Bounds on the spin states of two spin-1/2 ions joined by a ligand at 105°

The cluster has four orbitals and six electrons, with model parameters in eV:
- ions A and B: orbital d₁ at ε = −2; U = 5
- ligand L: orbitals x and y at ε = −6; U = 4, J = 1.2
Each atom has Σ εᵢnᵢ + U Σ nᵢ↑nᵢ↓, plus Kanamori's (U − 5J/2)nᵢnⱼ − 2J Sᵢ·Sⱼ + J(c†ᵢ↑c†ᵢ↓cⱼ↓cⱼ↑ + h.c.) for each pair of its orbitals. The hopping −t Σσ (c†ᵢσ cⱼσ + h.c.) has t = 0.63 for A(d₁)–L(x); t = −0.63 for B(d₁)–L(x); t = 0.49 for A(d₁)–L(y) and B(d₁)–L(y); t = 0.1 for A(d₁)–B(d₁).

E(S) is this finite model's lowest energy with total spin S, measured from −16 eV, the rounded minimum without hopping. Which spin is lowest, and how much of the Hilbert space does a proof need?

Bounds are rounded outwards (lower ones down, upper ones up, after a tiny safety margin that can shift even round values). Differences and percentages come from the printed numbers.

Write n(s) for an atom with n electrons and spin s. The atomic multiplets used below are
- A and B: 0(0) at 0; 1(1/2) at −2; 2(0) at 1
- L: 2(1) at −11.6; 2(0) at −9.2 and −6.8; 3(1/2) at −12; 4(0) at −12

Sort the states of spin S into classes by the multiplet on each atom, merging classes that differ by a symmetry of the bond pattern. If a state's parts have lengths xₖ, then ⟨H⟩ ≥ Σ fₖxₖ² − 2Σ τₖₗxₖxₗ, where fₖ is class k's atomic energy and τₖₗ, for l < k, is the norm of the hopping between two classes. So this comparison matrix's lowest eigenvalue bounds E(S) from below. The matrix has five classes for S = 0 and three classes for S = 1. Hopping within a class lowers f by the amount shown.

class | A L B | f | τ to earlier rows, S = 0 | τ to earlier rows, S = 1 | x² at the bound, S = 0 | true weight
1 | 1(1/2) 4(0) 1(1/2) | 0 | – | – | 0.847 | 0.883
2 | 2(0) 3(1/2) 1(1/2) | 3 | 1.13 to 1, 0.100 within | 1.13 to 1, 0.100 within | 0.138 | 0.112
3 | 2(0) 4(0) 0(0) | 5 | 0.200 to 1, 1.13 to 2 | no such state | 0.012 | 0.003
4 | 2(0) 2(1) 2(0) | 6.4 | no such state | 1.13 to 2 | – | –
5 | 2(0) 2(0) 2(0) | 8.8 | 1.13 to 2 | no such state | 0.002 | 0.002
6 | 2(0) 2(0) 2(0) | 11.2 | 1.13 to 2 | no such state | 0.001 | 0.0001

With their entries unrounded, the matrices' lowest eigenvalues are at least −0.480 and −0.409. Next, keep all states below a cut in f. Alone they give an upper bound. Keeping their coupling to the rest, whose own block is replaced by floors from its comparison matrix, gives a lower bound. For S = 0 the cuts keep 1, 7 and 9 of 10 states. The last row is a verified diagonalization, and the others took 0.07 s in all.

method | E(0) | E(1)
classes by charge alone | ≥ −0.470 | ≥ −0.409
classes by multiplet | ≥ −0.480 | ≥ −0.409
cut at 1 eV | [−0.480, 0.001] | [−0.409, 0.001]
cut at 6 eV | [−0.413, −0.396] | [−0.394, −0.375]
cut at 10 eV | [−0.413, −0.411] | [−0.394, −0.393]
all states | [−0.4127, −0.4126] | [−0.3937, −0.3936]

For S = 0 the multiplet bound misses the last row's upper end by 0.0674 eV, or 16% of |E(0)|, which measures the gain from hopping. Making the true state's couplings between classes all negative changes nothing, so the slack comes from its parts not attaining the norms and floors. Finer classes needn't help: for S = 0, splitting the charge classes by multiplet lowers the bound. The ground state is a singlet, and the triplet is 18.9 to 19.1 meV higher. Given its upper bound, the rows down to classes by charge alone already exclude the other spin shown.

With every hopping scaled, the bound by multiplet and a numerical eigenvector give these brackets.

factor | E(0) | E(1) | width/|E(0)|
0.25 | [−0.02784, −0.02708] | [−0.02664, −0.02636] | 2.8%
0.5 | [−0.1147, −0.1074] | [−0.1060, −0.1037] | 6.8%
1.5 | [−1.088, −0.873] | [−0.864, −0.825] | 25%
2 | [−1.881, −1.449] | [−1.426, −1.355] | 30%